17 free fermions in a polyomino of 13 squares

· A · B ·
· C D E F
G H I J K
L M · · ·

A to M are unit squares. Spinless fermions fill the lowest 17 levels λₙ of the continuum −∇² in their union, which has hard walls. Bound each level and the total energy. Which level is sin πx sin πy?

Bounds are rounded outwards (lower ones down, upper ones up). Gaps and percentages come from the printed bounds.

With area 13, the Li–Yau bound on the sum is 2π×17²/13 ≥ 139.6. Cutting the region into rectangles, and freeing each side that isn't entirely wall, lowers every level. A rectangle's levels are π² times the sum of (half-waves/length)² along x and y:

piece | size | hard on | levels/π²
AC | 1×2 | left, top | (1/2)² + (1/4)² = 5/16; (1/2)² + (3/4)² = 13/16; too high: (1/2)² + (5/4)² = 29/16
B | 1×1 | left, right, top | 1 + (1/2)² = 5/4; too high: 1 + (3/2)² = 13/4
DEFIJK | 3×2 | right, bottom | (1/6)² + (1/4)² = 13/144; (1/2)² + (1/4)² = 5/16; (1/6)² + (3/4)² = 85/144; (5/6)² + (1/4)² = 109/144; (1/2)² + (3/4)² = 13/16; (5/6)² + (3/4)² = 181/144; (7/6)² + (1/4)² = 205/144; (1/6)² + (5/4)² = 229/144; too high: (1/2)² + (5/4)² = 29/16
GHLM | 2×2 | left, bottom | (1/4)² + (1/4)² = 1/8; (1/4)² + (3/4)² = 5/8; (3/4)² + (1/4)² = 5/8; (3/4)² + (3/4)² = 9/8; (1/4)² + (5/4)² = 13/8; (5/4)² + (1/4)² = 13/8; too high: (3/4)² + (5/4)² = 17/8

Hard partitions raise every level:

piece | size | levels/π²
AC | 1×2 | 1 + (1/2)² = 5/4; 1 + 1 = 2; too high: 1 + (3/2)² = 13/4
B | 1×1 | 1 + 1 = 2; too high: 1 + 2² = 5
DEFIJK | 3×2 | (1/3)² + (1/2)² = 13/36; (2/3)² + (1/2)² = 25/36; (1/3)² + 1 = 10/9; 1 + (1/2)² = 5/4; (2/3)² + 1 = 13/9; 1 + 1 = 2; (4/3)² + (1/2)² = 73/36; (1/3)² + (3/2)² = 85/36; too high: (2/3)² + (3/2)² = 97/36
GHLM | 2×2 | (1/2)² + (1/2)² = 1/2; (1/2)² + 1 = 5/4; 1 + (1/2)² = 5/4; 1 + 1 = 2; (1/2)² + (3/2)² = 5/2; (3/2)² + (1/2)² = 5/2; too high: 1 + (3/2)² = 13/4

Crouzeix–Raviart levels μₙ on triangles of diameter at most h give 1/λₙ ≤ 1/μₙ + (0.1893h)² (Liu). This proves λ₂₂ ≥ 28, which lets the Lehmann–Goerisch method turn 21 piecewise polynomial Ritz functions into lower bounds. Level by level, there are four lower bounds and two upper ones:

n | ≥ cut | ≥ enclosing 5×4 box | ≥ Liu | ≥ Lehmann | ≤ Ritz | ≤ partitioned
1 | 0.89 | 1.01 | 2.71 | 2.74082 | 2.74084 | 3.57
2 | 1.23 | 2.19 | 3.88 | 3.92914 | 3.92916 | 4.94
3 | 3.08 | 2.86 | 5.31 | 5.34759 | 5.34760 | 6.86
4 | 3.08 | 4.04 | 7.64 | 7.71762 | 7.71764 | 10.97
5 | 5.82 | 4.16 | 8.82 | 8.96006 | 8.96012 | 12.34
6 | 6.16 | 5.94 | 9.94 | 10.10593 | 10.10599 | 12.34
7 | 6.16 | 6.02 | 11.28 | 11.41601 | 11.41606 | 12.34
8 | 7.47 | 6.93 | 11.99 | 12.14785 | 12.14791 | 12.34
9 | 8.01 | 7.13 | 13.32 | 13.51210 | 13.51215 | 14.26
10 | 8.01 | 8.78 | 14.21 | 14.41311 | 14.41319 | 19.74
11 | 11.10 | 9.10 | 14.63 | 14.85794 | 14.85803 | 19.74
12 | 12.33 | 10.26 | 16.57 | 16.86039 | 16.86050 | 19.74
13 | 12.40 | 10.48 | 17.56 | 17.87253 | 17.87283 | 19.74
14 | 14.05 | 11.44 | 19.35 | 19.73919 | 19.73922 | 20.02
15 | 15.69 | 11.86 | 20.74 | 21.21006 | 21.21089 | 23.31
16 | 16.03 | 12.33 | 21.65 | 22.12546 | 22.12716 | 24.68
17 | 16.03 | 13.42 | 21.89 | 22.34350 | 22.34511 | 24.68

Below, bracketing sums the cut and partitioned columns, and the finer Liu row and the last row sum theirs. The other rows are separate runs. Rows with a polynomial degree use Lehmann–Goerisch and Ritz, on meshes that are plain or graded towards the re-entrant corners. Liu's totals are compared with the last upper bound.

method | size | total ≥ | total ≤ | gap/upper | time
bracketing | 4 and 4 pieces | 147 | 262 | 44% | –
Liu, h = 0.50 | 292 edges | 180.3 | – | 20% | 80 ms
Liu, h = 0.13 | 4912 edges | 221.4 | – | 1.7% | 1.0 s
degree 2 | 85 functions | no bound, as Ritz value 21 is 31.50 | 249.1 | – | 10 ms
degree 3 | 205 functions | 214 | 227 | 5.7% | 40 ms
degree 3, graded | 715 functions | 223.2 | 225.9 | 1.2% | 0.1 s
degree 5, graded | 3501 functions | 225.2993 | 225.3044 | 0.0023% | 0.5 s

The function sin πx sin πy vanishes on every grid line, so 2π² = 19.739… is an exact level. Only the enclosure of λ₁₄ contains it, so it is that level, and simple. It has 13 nodal domains, where Courant's theorem allows 14.